Stacking of close-packed layers, with V₂, V₃, V₄ and V₅

An infinite stack of close-packed layers has each layer in position A, B or C, unlike the one below. Let δₖ be 1 if layers i − k and i have the same position, and 0 otherwise. The energy is the sum over i of w = V₂δ₂ + V₃δ₃ + V₄δ₄ + V₅δ₅. Bound the least energy per layer, E₀, over all sequences, for (V₂, V₃, V₄, V₅) = (2, 7, 7, 4), (2, 4, 1, 1) and (−6, 7, −5, −7).

Call a layer h if its two neighbours have the same position, and c otherwise. Then δ₂ = 1 after h, δ₃ = 1 after cc, δ₄ = 1 after chc, hch or hhh and δ₅ = 1 after ccch, cchh, chhc, hccc or hhcc. A sequence is a walk v → v′ on 8 states, the last three symbols, and w(x) is the cost of appending x. For any function u, u(v′) − u(v) telescopes, so E₀ ≥ min [w + u(v′) − u(v)] over all steps. Any cycle's mean cost is an upper bound, and the best u reaches the minimum mean cycle.

For (2, 7, 7, 4), no step is cheaper than appending c to hhh, so E₀ ≥ 0.

v | w(c) | w(h)
ccc | 7 | 6
cch | 7 | 6
chc | 7 | 9
chh | 4 | 9
hcc | 11 | 2
hch | 7 | 2
hhc | 11 | 9
hhh | 0 | 9

Write the state as abd, with c = +1 and h = −1. A linear program finds the best polynomial u of each degree.
Karp's algorithm finds the cycle (chh) = 9R, which gives E₀ ≤ 5. Gaps are relative to the full range of the energy per layer, from the minimum to the maximum mean cycle, 4.
Degree 1, 3 coefficients: u = (4a + b + 3d)/2 gives E₀ ≥ 3, a gap of 50%.
Degree 2, 6 coefficients: u = (a − b − 3ad − 2bd)/2 gives E₀ ≥ 5. Then no excess Δ = w + u(v′) − u(v) − 5 is negative:

v | u | Δ(c) | Δ(h)
ccc | −5/2 | 2 | 6
cch | 5/2 | 0 | 0
chc | 1/2 | 1 | 2
chh | 3/2 | 0 | 0
hcc | −1/2 | 4 | 0
hch | −3/2 | 4 | 0
hhc | 5/2 | 3 | 0
hhh | −5/2 | 0 | 4

Δ vanishes along chh → hhc → hch → chh, which repeats (chh), the polytype 9R with layers ABCBCACAB, so E₀ = (2V₂ + V₄ + V₅)/3 = 5. Other cycles, such as (chhh) = 8H, have no excess either. In all, 5 steps on 4 states lie on such cycles. The largest eigenvalue of their adjacency matrix is the root 1.2207 of x⁴ − x − 1, whose logarithm, 0.199, is the residual entropy per layer. Now vary V₄ alone. As E₀ is concave, certificates at the crossings and limits (not shown) prove the whole table.

a ground state | E₀ | range
(ch) = 4H | 1 + V₄ | V₄ ≤ 1
(chhh) = 8H | (3 + V₄)/2 | 1 ≤ V₄ ≤ 7
(chh) = 9R | (8 + V₄)/3 | 7 ≤ V₄ ≤ 37/4
(cchh) = 12R | 23/4 | V₄ ≥ 37/4

For (2, 4, 1, 1), no step is cheaper than appending c to hhh, so E₀ ≥ 0.

v | w(c) | w(h)
ccc | 4 | 3
cch | 1 | 3
chc | 4 | 3
chh | 1 | 3
hcc | 5 | 2
hch | 1 | 2
hhc | 5 | 3
hhh | 0 | 3

Karp's algorithm finds the cycle (ch) = 4H, which gives E₀ ≤ 2. Gaps are relative to the full range, 2.
Degree 1, 3 coefficients: u = (2a + 2b + 3d)/4 gives E₀ ≥ 3/2, a gap of 25%.
Degree 2, 6 coefficients: u = (−2b − ab − ad − 3bd)/4 gives E₀ ≥ 2. Then no excess Δ = w + u(v′) − u(v) − 2 is negative:

v | u | Δ(c) | Δ(h)
ccc | −7/4 | 2 | 3
cch | 1/4 | 0 | 1
chc | 5/4 | 0 | 0
chh | 1/4 | 0 | 0
hcc | −3/4 | 2 | 1
hch | 1/4 | 0 | 0
hhc | 5/4 | 1 | 0
hhh | −3/4 | 0 | 1

Δ vanishes along hch → chc → hch, which repeats (ch), the polytype 4H with layers ABCB, so E₀ = (V₂ + 2V₄)/2 = 2. Other cycles, such as (chh) = 9R and (chhh) = 8H, have no excess either. In all, 7 steps on 5 states lie on such cycles. The largest eigenvalue of their adjacency matrix is the root 1.4656 of x³ − x² − 1, whose logarithm, 0.382, is the residual entropy per layer. Now vary V₅ alone.

a ground state | E₀ | range
(ccchh) = 5H | (12 + 5V₅)/5 | V₅ ≤ −8/5
(cchh) = 12R | (8 + 3V₅)/4 | −8/5 ≤ V₅ ≤ −4/5
(chh) = 9R | (5 + V₅)/3 | −4/5 ≤ V₅ ≤ 1
(ch) = 4H | 2 | V₅ ≥ 1

For (−6, 7, −5, −7), no step is cheaper than appending h to ccc, so E₀ ≥ −6 − 7 = −13.

v | w(c) | w(h)
ccc | 7 | −13
cch | −5 | −13
chc | 7 | −11
chh | −7 | −11
hcc | 0 | −6
hch | −5 | −6
hhc | 0 | −11
hhh | 0 | −11

Degree 1, 3 coefficients: u = −2b − 2d gives E₀ ≥ −11. Then no excess Δ = w + u(v′) − u(v) + 11 is negative:

v | u | Δ(c) | Δ(h)
ccc | −4 | 18 | 2
cch | 0 | 6 | 2
chc | 0 | 14 | 0
chh | 4 | 0 | 0
hcc | −4 | 11 | 9
hch | 0 | 6 | 9
hhc | 0 | 7 | 0
hhh | 4 | 7 | 0

Δ vanishes along hhh → hhh, which repeats (h), the polytype 2H with layers AB, so E₀ = V₂ + V₄ = −11. No other cycle ties. A cheapest fault, …(h) chhh (h)…, pays 7 on hhh → hhc and 9 on hch → chh, or 16 in all. Now vary V₃ alone.

a ground state | E₀ | range
(c) = 3C | V₃ | V₃ ≤ −47/3
(ccchh) = 5H | (2V₃ − 47)/5 | −47/3 ≤ V₃ ≤ −4
(h) = 2H | −11 | V₃ ≥ −4